Diamagnetism and the Landau bound combined

(a) A particle in the plane has H = Π² + V, where Π = p − A and ħ = 2m = 1. The field curl A is B = 8r² − 1/2, and V = r⁴/2. Enclose its lowest energy E₀ over all angular momenta.
(b) As in (a), with V = 3r⁴.

Bounds are rounded outwards (lower ones down, upper ones up). Gaps and percentages come from the rounded numbers as printed.

(a) As [Π₁, Π₂] = iB, Π² − B is a square. By the diamagnetic inequality also Π² ≥ div W − W² for any radial field W, with div W = W′ + W/r. Mixing them in shares θ and 1 − θ gives H ≥ U = V + θB + (1 − θ)(div W − W²).

θ = 1 has U = r⁴/2 + 8r² − 1/2, and so E₀ ≥ −1/2 = −0.5.

θ = 0 with W = r²/6 + r has
  U = r⁴/2 + (−r⁴/36 − r³/3 − r² + r/2 + 2) = 17r⁴/36 − r³/3 − r² + r/2 + 2
  U − 31/20 = 17r⁴/36 − r³/3 − r² + r/2 + 9/20 = r(r − 6/5)²(17r/36 + 4/5) + (6/25)(r − 163/120)² + 431/60000 ≥ 0
so E₀ ≥ 31/20 = 1.55.

θ = 1/2 with W = 3r has
  U = r⁴/2 + (1/2)(8r² − 1/2) + (1/2)(6 − 9r²) = r⁴/2 − r²/2 + 11/4
  U − 21/8 = r⁴/2 − r²/2 + 1/8 = (1/2)(r² − 1/2)² ≥ 0
so E₀ ≥ 21/8 > 2.62.

Upper bound. Take A azimuthal, of size 2r³ − r/4. Radial states see the potential 4r⁶ − r⁴/2 + r²/16. Take ψ = (1 + 5r²/4)φ with φ = e^(−2r²), so that ψ′/φ = −5r³ − 3r/2. Averaging over the normalized φ², ⟨rⁿ⁺²⟩/⟨rⁿ⟩ = (n + 2)/8, so ⟨r²⟩ = 1/4, ⟨r⁴⟩ = 1/8, ⟨r⁶⟩ = 3/32, ⟨r⁸⟩ = 3/32 and ⟨r¹⁰⟩ = 15/128. Then
  norm = ⟨25r⁴/16 + 5r²/2 + 1⟩ = 25/128 + 5/8 + 1 = 233/128
  kinetic = ⟨25r⁶ + 15r⁴ + 9r²/4⟩ = 75/32 + 15/8 + 9/16 = 153/32
  potential = ⟨25r¹⁰/4 + 295r⁸/32 + 729r⁶/256 − 11r⁴/32 + r²/16⟩ = 375/512 + 885/1024 + 2187/8192 − 11/256 + 1/64 = 15043/8192
and E₀ ≤ (153/32 + 15043/8192)/(233/128) = 54211/14912 < 3.64.

So 2.62 ≤ E₀ ≤ 3.64, a gap of 30% of ⟨Π²⟩ (3.45). Numerically (uncertified) E₀ ≈ 3.585. On the same scale the lower bounds −0.50, 1.55 and 2.62 miss it by 118%, 59% and 28%, and the upper by 1.6%.

(b) θ = 1 has U = 3r⁴ + 8r² − 1/2, and so E₀ ≥ −1/2 = −0.5.

θ = 0 with W = 3r²/5 + 8r/5 has
  U = 3r⁴ + (−9r⁴/25 − 48r³/25 − 64r²/25 + 9r/5 + 16/5) = 66r⁴/25 − 48r³/25 − 64r²/25 + 9r/5 + 16/5
  U − 123/40 = 66r⁴/25 − 48r³/25 − 64r²/25 + 9r/5 + 1/8 = (r − 7/8)²(66r²/25 + 27r/10 + 199/2080) + (5/104)(r − 83/80)² ≥ 0
so E₀ ≥ 123/40 = 3.075.

θ = 1/4 with W = r²/3 + 7r/3 has
  U = 3r⁴ + (1/4)(8r² − 1/2) + (3/4)(−r⁴/9 − 14r³/9 − 49r²/9 + r + 14/3) = 35r⁴/12 − 7r³/6 − 25r²/12 + 3r/4 + 27/8
  U − 25/8 = 35r⁴/12 − 7r³/6 − 25r²/12 + 3r/4 + 1/4 = r(r − 2/3)²(35r/12 + 49/18) + (1/4)(r − 1)² + 13r/324 ≥ 0
so E₀ ≥ 25/8 = 3.125.

Upper bound. Take A azimuthal, of size 2r³ − r/4. Radial states see the potential 4r⁶ + 2r⁴ + r²/16. Take ψ = (1 + 2r²)φ with φ = e^(−5r²/2), so that ψ′/φ = −10r³ − r. Averaging over the normalized φ², ⟨rⁿ⁺²⟩/⟨rⁿ⟩ = (n + 2)/10, so ⟨r²⟩ = 1/5, ⟨r⁴⟩ = 2/25, ⟨r⁶⟩ = 6/125, ⟨r⁸⟩ = 24/625 and ⟨r¹⁰⟩ = 24/625. Then
  norm = ⟨4r⁴ + 4r² + 1⟩ = 8/25 + 4/5 + 1 = 53/25
  kinetic = ⟨100r⁶ + 20r⁴ + r²⟩ = 24/5 + 8/5 + 1/5 = 33/5
  potential = ⟨16r¹⁰ + 24r⁸ + 49r⁶/4 + 9r⁴/4 + r²/16⟩ = 384/625 + 576/625 + 147/250 + 9/50 + 1/80 = 4633/2000
and E₀ ≤ (33/5 + 4633/2000)/(53/25) = 17833/4240 < 4.206.

So 3.125 ≤ E₀ ≤ 4.206, a gap of 31% of ⟨Π²⟩ (3.54). Numerically (uncertified) E₀ ≈ 4.1753. On the same scale the lower bounds −0.500, 3.075 and 3.125 miss it by 132%, 31% and 30%, and the upper by 0.87%.